Diffusion coefficient of crowding-limited Kawasaki dynamics of a lattice gas with nearest-neighbour attraction

Each site of an infinite chain is empty (0) or holds a particle (1). Strings of adjacent sites change at these rates:
0100 ⇌ 0010: 1 both ways
0101 ⇌ 0011: 1/2 forward, 1/30 back
1100 ⇌ 1010: 1/30 forward, 1/2 back
1101 ⇌ 1011: 1/60 both ways
The equilibrium is a Markov chain along the line, in which 1 follows 0 with probability 1/6 and 0 follows 1 with probability 1/4. Particles are conserved, so there is no gap: if nothing else is conserved, hydrodynamics predicts that a wave of small wave number k relaxes at the rate Dk². Bound the Green–Kubo coefficient D.

Bounds are rounded outwards (lower ones down, upper ones up). Percentages come from the printed bounds, and the one after “at least” is rounded down.

The density is 2/5, and the particle number's variance per site is χ = (6/25)(19/12)/(5/12) = 114/125. By the Varadhan–Spohn formula, Dχ is the infimum of ΣPc(d + δG)². The sum is over the forward moves, of probability P, rate c and particle displacement d, and δG is the change in any weighted count G of local patterns. G = 0 gives Dχ ≤ (1/48) + (1/240)(1/2) + (1/16)(1/30) + (1/80)(1/60) = 121/4800, so D ≤ 605/21888.

Upper bounds. Let N count a pattern, with * for any site. Scaling one count optimally removes b²/A, where b = ΣPc·d·δG and A = ΣPc·δG². For G = N(1*11) − N(11*1), the flux Pc, in units of 1/2764800, splits by (d, δG) as (1, −1): 7980, (1, 0): 47701, (1, 1): 13090, (1, 2): 925. The distinct gains from a pattern of up to 4 sites that contains no 0, alone or less its mirror image:
G | b | A | D ≤
N(1*11) | 29/23040 | 0.004290 | 0.02724
N(1*11) − N(11*1) | 29/11520 | 0.008959 | 0.02687

Lower bounds. Take other reversible rates a, of either sign, on the same moves, such that forward minus backward rates in a window equal h(window less its last site) − h(window less its first). Then ΣPa·δG = 0 for every G, and Cauchy–Schwarz gives Dχ ≥ (ΣPad)²/Σ(Pa²/c).
With each rule padded to 4 sites, take a = 63 for 0100→0010, 60 for 0101→0011, 4 for 1100→1010, 1 for 1101→1011. Then h = 63[*1*] − 59[*11] + 3[1*1] − 59[11*] + 56[111], where brackets test a pattern. So Dχ ≥ (73/40)²/(2295/16), and D ≥ 0.02546.
With each rule padded to 6 sites, take a = 49 for 001000→000100, 48 for 001001→000101, 48 for 101000→100100, 47 for 101001→100101, 30 for 001010→000110, 45 for 001011→000111, 15 for 101010→100110, 30 for 101011→100111, 2 for 011000→010100, 1 for 011001→010101, 3 for 111000→110100, 2 for 111001→110101, −1 for 011010→010110, 1 for 111011→110111, and otherwise 0. Then h = 49[**1**] − [**1*1] − 47[**11*] + 2[**111] + [*1**1] + 18[*1*1*] − 16[*1*11] − 47[*11**] + 30[*111*] + 14[*1111] + [1**1*] − [1*1**] − 14[1*1*1] + 14[1*111] − 16[11*1*] + 14[11*11] + 2[111**] + 14[111*1] + 14[1111*] − 28[11111]. So Dχ ≥ (967/720)²/(32861/432), and D ≥ 0.02600.

Optimizing over all patterns, or all such rates, within a window:
sites | independent choices of a | D ≥ | D ≤ | seconds
2 | – | – | 0.02765 | <0.01
3 | – | – | 0.02765 | <0.01
4 | 2 | 0.02546 | 0.02687 | <0.01
5 | – | – | 0.02662 | 0.01
6 | 4 | 0.02603 | 0.02652 | 0.05
7 | – | – | 0.02647 | 0.2
8 | 10 | 0.02622 | 0.02645 | 0.8
10 | 32 | 0.02630 | – | 1

So 0.02630 ≤ D ≤ 0.02645, a width of 0.57% of the upper bound. The uncorrelated estimate G = 0 is too high by at least 4.5%.